18 strictly correlated electrons in a Gaussian dot

In the continuous plane, 18 electrons have a density ρ ∝ exp(−r²). Pairs at distance d repel with w = 1/d. V is the least mean repulsion of any plan, a joint distribution of the 18 positions with density ρ.

Bounds on V and on integrals are rounded outwards (lower ones down, upper ones up), and percentages come from the printed numbers unless stated otherwise. The tangent's constant term is rounded down.

For a closed-form bound, project each position stereographically to a unit vector X in three dimensions, with r = 0.68 on the equator. Then 1/d = cc′/|X − X′| for c² = 1.36/(0.4624 + r²). By its tangent in |X − X′|² near 1.45², 1/|X − X′| is at least 0.7064 + 0.328 X·X′. The pair sums are squares of Σc and ΣcX less self-terms, and a mean square is at least the squared mean. With ∫ρc ≥ 19.86, ∫ρc² ≤ 23.64 and |∫ρcX| ≥ 0.49, this gives V ≥ ½[0.7064(19.86² − 23.64) + 0.328(0.49² − 23.64)] ≥ 127.

Upper bounds. The mean number N(r) within r is 1, 2, … at r = 0.239, 0.343, 0.427, 0.501, 0.570, 0.637, 0.702, 0.767, 0.833, 0.901, 0.972, 1.05, 1.13, 1.23, 1.34, 1.48, 1.70. Cut ρ into 1800 thin annuli of equal weight, deal them into 100 equally likely configurations, optimize each one's angles and rotate it at random. Placing electrons at N(r) = t, 1 + t, 2 + t, … for 0 < t < 1 gives V ≤ 147.656, the zigzag t, 2 − t, 2 + t, 4 − t, 4 + t, … gives 147.510, and annealing the deal gives 147.343 (11 s).

Lower bounds. Suppose w ≥ g = u(r) + u(r′) + Σ_{l≤L} K_l(r, r′) cos lθ at all radii and mutual angles θ, where each kernel K_l is positive semidefinite. Summed over all pairs and self-pairs, its term is a sum of squared multipole moments, which average at least those of ρ (zero for l > 0). So V ≥ 17∫ρu + ½∬ρρK₀ − ½Σ∫ρK_l(r, r). A semidefinite program finds g in 20 radial splines, and interval arithmetic checks it everywhere, lowering it slightly where needed. Gaps to the best plan are relative to its repulsion:
L | unknowns | V ≥ | gap | time | g at r = r′ = 0.83
0 | 210 | 100.501 | 32% | 5 s | 0.602
1 | 420 | 128.825 | 13% | 9 s | 0.850 + 0.372 cos θ
2 | 630 | 139.536 | 5.3% | 9 s | 0.996 + 0.583 cos θ + 0.190 cos 2θ
3 | 840 | 144.110 | 2.2% | 10 s | 1.093 + 0.727 cos θ + 0.306 cos 2θ + 0.103 cos 3θ
4 | 1050 | 146.082 | 0.86% | 13 s | 1.160 + 0.834 cos θ + 0.390 cos 2θ + 0.173 cos 3θ + 0.058 cos 4θ
6 | 1470 | 147.153 | 0.13% | 16 s | 1.235 + 0.957 cos θ + 0.492 cos 2θ + 0.255 cos 3θ + 0.122 cos 4θ + 0.050 cos 5θ + 0.015 cos 6θ
8 | 1890 | 147.214 | 0.088% | 20 s | 1.248 + 0.978 cos θ + 0.511 cos 2θ + 0.270 cos 3θ + 0.136 cos 4θ + 0.061 cos 5θ + 0.022 cos 6θ + 0.005 cos 7θ
12 | 2730 | 147.219 | 0.084% | 47 s | 1.247 + 0.977 cos θ + 0.509 cos 2θ + 0.269 cos 3θ + 0.135 cos 4θ + 0.060 cos 5θ + 0.022 cos 6θ + 0.006 cos 7θ + 0.001 cos 9θ + 0.001 cos 11θ + 0.001 cos 12θ
Terms of g under 0.0005 in size are left out.

So 147.219 ≤ V ≤ 147.343. What follows is uncertified. In the best plan, multipole fluctuations account for 3% of the unrounded gap (l = 0), 6% (l = 1), 6% (l = 2), 10% (l = 3), 4% (l = 4), 2% (l = 5) and 3% (l = 6). The rest is any other l, w − g on the plan's pairs, and discretization.

The bound's derivative approximates the Kantorovich potential v = δV/δρ; a trap −v would balance the repulsion. The last three columns are averages over the best plan, for an electron at r and for the count within r:
r | N(r) | ρ | v − v(2.1) | r² × outward force | distance to nearest neighbour | count's variance
0.11 | 0.22 | 5.7 | 16.3 | 0.03 | 0.42 | 0.2
0.18 | 0.57 | 5.5 | 16.1 | 0.14 | 0.43 | 0.2
0.38 | 2.42 | 5.0 | 14.8 | 1.21 | 0.44 | 0.5
0.52 | 4.26 | 4.4 | 13.5 | 2.84 | 0.45 | 0.2
0.65 | 6.20 | 3.8 | 12.0 | 4.83 | 0.49 | 0.3
0.77 | 8.05 | 3.2 | 10.6 | 7.15 | 0.50 | 0.4
0.9 | 9.99 | 2.5 | 9.09 | 9.54 | 0.55 | 0.9
1 | 11.38 | 2.1 | 7.93 | 11.30 | 0.57 | 0.3
1.2 | 13.74 | 1.4 | 5.81 | 14.09 | 0.67 | 0.3
1.4 | 15.46 | 0.81 | 4.02 | 15.81 | 0.76 | 0.3
1.8 | 17.30 | 0.22 | 1.38 | 17.16 | 1.0 | 0.3
2.1 | 17.78 | 0.070 | 0 | 17.47 | 1.2 | 0.2

How closely the rounded series for g follow w at r = r′ = 0.83 (rounded and not yet lowered, they can slightly exceed it):
θ | w | L = 1 | L = 2 | L = 4 | L = 12
15° | 4.615 | 1.209 | 1.724 | 2.455 | 2.901
30° | 2.328 | 1.172 | 1.596 | 2.048 | 2.203
45° | 1.574 | 1.113 | 1.408 | 1.569 | 1.573
60° | 1.205 | 1.036 | 1.193 | 1.180 | 1.200
75° | 0.990 | 0.946 | 0.982 | 0.945 | 0.988
90° | 0.852 | 0.850 | 0.806 | 0.828 | 0.852
105° | 0.759 | 0.754 | 0.681 | 0.758 | 0.757
120° | 0.696 | 0.664 | 0.610 | 0.692 | 0.696
150° | 0.624 | 0.528 | 0.586 | 0.604 | 0.623
180° | 0.602 | 0.478 | 0.603 | 0.601 | 0.600

Each program's dual is a relaxed pair distribution. In any plan 18 + 2⟨Σ_{i<j} cos lθ⟩ is a mean square, but these distributions need to keep it nonnegative only for l ≤ L:
l | L = 1 | L = 2 | L = 4 | L = 12 | plan
1 | 0.1 | 0.3 | 0.1 | 0.1 | 0.1
2 | −279 | 0.3 | 1.0 | 0.3 | 0.2
3 | 67 | −264 | 2.0 | 4 | 4
4 | 298 | 83 | 3 | 2.2 | 1.3
5 | −59 | 40 | −206 | 1.2 | 1.9
6 | −233 | 257 | 102 | 22 | 21